Charge transfer with three strictly correlated electrons on 8 sites of a kagome lattice

A finite lattice model has three electrons, at most one per site. Along two unit vectors at 60°, the sites are A (2,0), B (3,0), C (0,1), D (2,1), E (0,2), F (1,2), G (2,2), H (0,3):

     A B
  C   D
   E F G
    H

The softened Coulomb pair energy 200/√(r² + 1) is rounded to w = 141, 100, 89, 71, 63 at squared distances r² = 1, 3, 4, 7, 9. For 0 ≤ x ≤ 0.6 the mean occupations are ρ = A 0.6 − x, B 1 − x, C 0.1 + x, D 0.6 − x, E 0.1 + x, F 0.25, G 0.3, H 0.05 + x. A plan is a mixture of configurations (lists of occupied sites) with these means, and V(x) is the least mean repulsion of any plan.

The pair energies are
    B   C   D   E   F   G   H
A 141 100 141  89 100  89  71
B      71 141  71  89 100  63
C          89 141 100  71  89
D             100 141 141  89
E                 141  89 141
F                     141 141
G                         100

Lower bounds. For a potential u on the sites, let c be the least of repulsion minus summed u over the 56 configurations. Averaging over a plan gives V(x) ≥ c + Σ u_i ρ_i(x), a line of slope u_C + u_E + u_H − u_A − u_B − u_D. Each u below is optimal at the stated x, and a configuration that attains c is in brackets.
1. At x = 0, u = (130, 130, 8, 171, 19, 78, 78, 0) has c = 423 − 431 = −8 (ABD) and Σuρ = 356.2 − 404x, so V ≥ 348.2 − 404x.
2. At x = 0.6, u = (26, 0, 96, 44, 148, 107, 26, 96) has c = 301 − 270 = 31 (AEH) and Σuρ = 105.75 + 270x, so V ≥ 136.75 + 270x.
3. Lines 1 and 2 cross at x ≈ 0.31, where u = (33, 26, 0, 70, 41, 59, 18, 22) has c = 267 − 92 = 175 (AEG) and Σuρ = 113.15 − 66x, so V ≥ 288.15 − 66x.
4. Lines 1 and 3 cross at x ≈ 0.18, where u = (72, 64, 2, 90, 19, 55, 37, 0) has c = 330 − 191 = 139 (ABF) and Σuρ = 188.15 − 205x, so V ≥ 327.15 − 205x.
5. Lines 2 and 3 cross at x ≈ 0.45, where u = (26, 0, 60, 44, 112, 97, 37, 71) has c = 267 − 175 = 92 (AEG) and Σuρ = 98.1 + 173x, so V ≥ 190.1 + 173x.
6. Lines 1 and 4 cross at x ≈ 0.11, where u = (96, 88, 8, 129, 19, 70, 70, 0) has c = 330 − 254 = 76 (ABF) and Σuρ = 264.2 − 286x, so V ≥ 340.2 − 286x.
7. Lines 3 and 4 cross at x ≈ 0.28, where u = (54, 46, 2, 72, 19, 37, 19, 0) has c = 275 − 100 = 175 (ABH) and Σuρ = 138.65 − 151x, so V ≥ 313.65 − 151x.
8. Lines 3 and 5 cross at x ≈ 0.41, where u = (7, 0, 41, 44, 82, 78, 37, 41) has c = 267 − 126 = 141 (AEG) and Σuρ = 75.55 + 113x, so V ≥ 216.55 + 113x.
9. Lines 2 and 5 cross at x = 0.55, where u = (26, 0, 81, 44, 133, 107, 26, 81) has c = 301 − 240 = 61 (AEH) and Σuρ = 102 + 225x, so V ≥ 163 + 225x.
10. Lines 1 and 6 cross at x ≈ 0.07, where u = (96, 96, 8, 137, 19, 78, 78, 0) has c = 330 − 270 = 60 (ABF) and Σuρ = 281.4 − 302x, so V ≥ 341.4 − 302x.
11. Lines 4 and 6 cross at x ≈ 0.16, where u = (90, 82, 2, 108, 19, 55, 55, 0) has c = 330 − 227 = 103 (ABF) and Σuρ = 233.15 − 259x, so V ≥ 336.15 − 259x.
12. Lines 5 and 8 cross at x ≈ 0.44, where u = (7, 0, 41, 44, 93, 78, 37, 52) has c = 267 − 137 = 130 (AEG) and Σuρ = 77.2 + 135x, so V ≥ 207.2 + 135x.
13. Lines 5 and 9 cross at x ≈ 0.52, where u = (26, 0, 70, 44, 122, 107, 37, 81) has c = 301 − 229 = 72 (AEH) and Σuρ = 103.1 + 203x, so V ≥ 175.1 + 203x.

Upper bounds. At both ends, and wherever the highest line changes, a plan attains it:
x = 0: 0.3 ABG + 0.2 ABD + 0.15 BDF + 0.1 ABF + 0.1 BCD + 0.1 BDE + 0.05 BDH costs 0.3·330 + 0.2·423 + 0.15·371 + 0.1·330 + 0.1·301 + 0.1·312 + 0.05·293 = 348.2.
Lines 1 and 10, x = 6.8/102 = 1/15: 7/30 ABF + 7/30 ABG + 1/6 BCD + 1/6 BDE + 7/60 BDH + 1/15 ADG + 1/60 BDF costs (7/30)·330 + (7/30)·330 + (1/6)·301 + (1/6)·312 + (7/60)·293 + (1/15)·371 + (1/60)·371 = 4819/15.
Lines 10 and 6, x = 1.2/16 = 0.075: 0.25 ABF + 0.2 ABG + 0.175 BDE + 0.15 BCD + 0.125 BDH + 0.075 ADG + 0.025 BCG costs 0.25·330 + 0.2·330 + 0.175·312 + 0.15·301 + 0.125·293 + 0.075·371 + 0.025·242 = 318.75.
Lines 6 and 11, x = 4.05/27 = 0.15: 0.25 ABF + 0.25 BCG + 0.25 BDE + 0.15 ADH + 0.05 ABG + 0.05 BDH costs 0.25·330 + 0.25·242 + 0.25·312 + 0.15·301 + 0.05·330 + 0.05·293 = 297.3.
Lines 11 and 4, x = 9/54 = 1/6: 4/15 BCG + 0.25 ABF + 7/30 BDE + 2/15 ADH + 1/15 BDH + 1/30 AEG + 1/60 ABH costs (4/15)·242 + 0.25·330 + (7/30)·312 + (2/15)·301 + (1/15)·293 + (1/30)·267 + (1/60)·275 = 17579/60.
Lines 4 and 7, x = 13.5/54 = 0.25: 0.25 BCF + 0.2 AEG + 0.15 BDE + 0.15 BDH + 0.1 ABH + 0.1 BCG + 0.05 ADH costs 0.25·260 + 0.2·267 + 0.15·312 + 0.15·293 + 0.1·275 + 0.1·242 + 0.05·301 = 275.9.
Lines 7 and 3, x = 25.5/85 = 0.3: 0.3 AEG + 0.25 BCF + 0.2 BDH + 0.15 BCH + 0.1 BDE costs 0.3·267 + 0.25·260 + 0.2·293 + 0.15·223 + 0.1·312 = 268.35.
Lines 3 and 8, x = 71.6/179 = 0.4: 0.25 BCH + 0.2 AEG + 0.2 BEF + 0.2 CDH + 0.1 BEG + 0.05 BCF costs 0.25·223 + 0.2·267 + 0.2·301 + 0.2·267 + 0.1·260 + 0.05·260 = 261.75.
Lines 8 and 12, x = 9.35/22 = 0.425: 0.275 BCH + 0.25 BEF + 0.175 AEG + 0.175 CDH + 0.05 BEG + 0.05 CEG + 0.025 CGH costs 0.275·223 + 0.25·301 + 0.175·267 + 0.175·267 + 0.05·260 + 0.05·301 + 0.025·260 = 264.575.
Lines 12 and 5, x = 17.1/38 = 0.45: 0.25 BCH + 0.25 BEF + 0.15 AEG + 0.15 CDH + 0.1 CEG + 0.05 BEH + 0.05 CGH costs 0.25·223 + 0.25·301 + 0.15·267 + 0.15·267 + 0.1·301 + 0.05·275 + 0.05·260 = 267.95.
Lines 5 and 13, x = 15/30 = 0.5: 0.25 BEF + 0.2 BCH + 0.2 CEG + 0.1 AEH + 0.1 CDH + 0.1 CGH + 0.05 BEH costs 0.25·301 + 0.2·223 + 0.2·301 + 0.1·301 + 0.1·267 + 0.1·260 + 0.05·275 = 276.6.
Lines 13 and 9, x = 12.1/22 = 0.55: 0.3 CEG + 0.2 BEH + 0.15 BCH + 0.15 CFH + 0.1 BEF + 0.05 AEH + 0.05 CDH costs 0.3·301 + 0.2·275 + 0.15·223 + 0.15·330 + 0.1·301 + 0.05·301 + 0.05·267 = 286.75.
Lines 9 and 2, x = 26.25/45 = 7/12: 0.3 BEH + 0.3 CEG + 11/60 CFH + 7/60 BCH + 1/15 CEF + 1/60 AEH + 1/60 CDH costs 0.3·275 + 0.3·301 + (11/60)·330 + (7/60)·223 + (1/15)·382 + (1/60)·301 + (1/60)·267 = 294.25.
x = 0.6: 0.3 BEH + 0.3 CEG + 0.2 CFH + 0.1 BCH + 0.05 CEF + 0.05 CEH costs 0.3·275 + 0.3·301 + 0.2·330 + 0.1·223 + 0.05·382 + 0.05·371 = 298.75.
Mixing neighbouring plans attains it in between, so V is exact throughout. Its greatest sag below its end-to-end chord is 55.13, and relative to that the largest gap was 83% with 2 lines, 26% with 3, 17% with 4, 8.1% with 5, 3.3% with 6 or 7, 2.7% with 8 and 1.2% with 9 to 12.

At a kink two potentials are optimal, so their difference stops a combination of counts n from fluctuating:
x | slope | in every optimal plan
1/15 | −404 → −302 | n(ABD) = 2
0.075 | −302 → −286 | n(ACEH) = 1
0.15 | −286 → −259 | 2n(EH) − 3n(FG) − 5n(D) = −3, and also n(DFG) = 1
1/6 | −259 → −205 | n(CEFH) = 1
0.25 | −205 → −151 | n(CEH) = 1
0.3 | −151 → −66 | 43n(A) + 42n(B) + 24n(CD) + 23n(G) = 66, and also n(AB) = 1
0.4 | −66 → 113 | 67n(CE) + 45n(FGH) = 112
0.425 | 113 → 135 | n(EH) = 1
0.45 | 135 → 173 | n(BDG) = 1
0.5 | 173 → 203 | n(CEFH) = 2
0.55 | 203 → 225 | n(CE) − n(G) = 1
7/12 | 225 → 270 | n(CEH) = 2
For any bias b between −66 and 113, V(x) − bx is least at x = 0.4.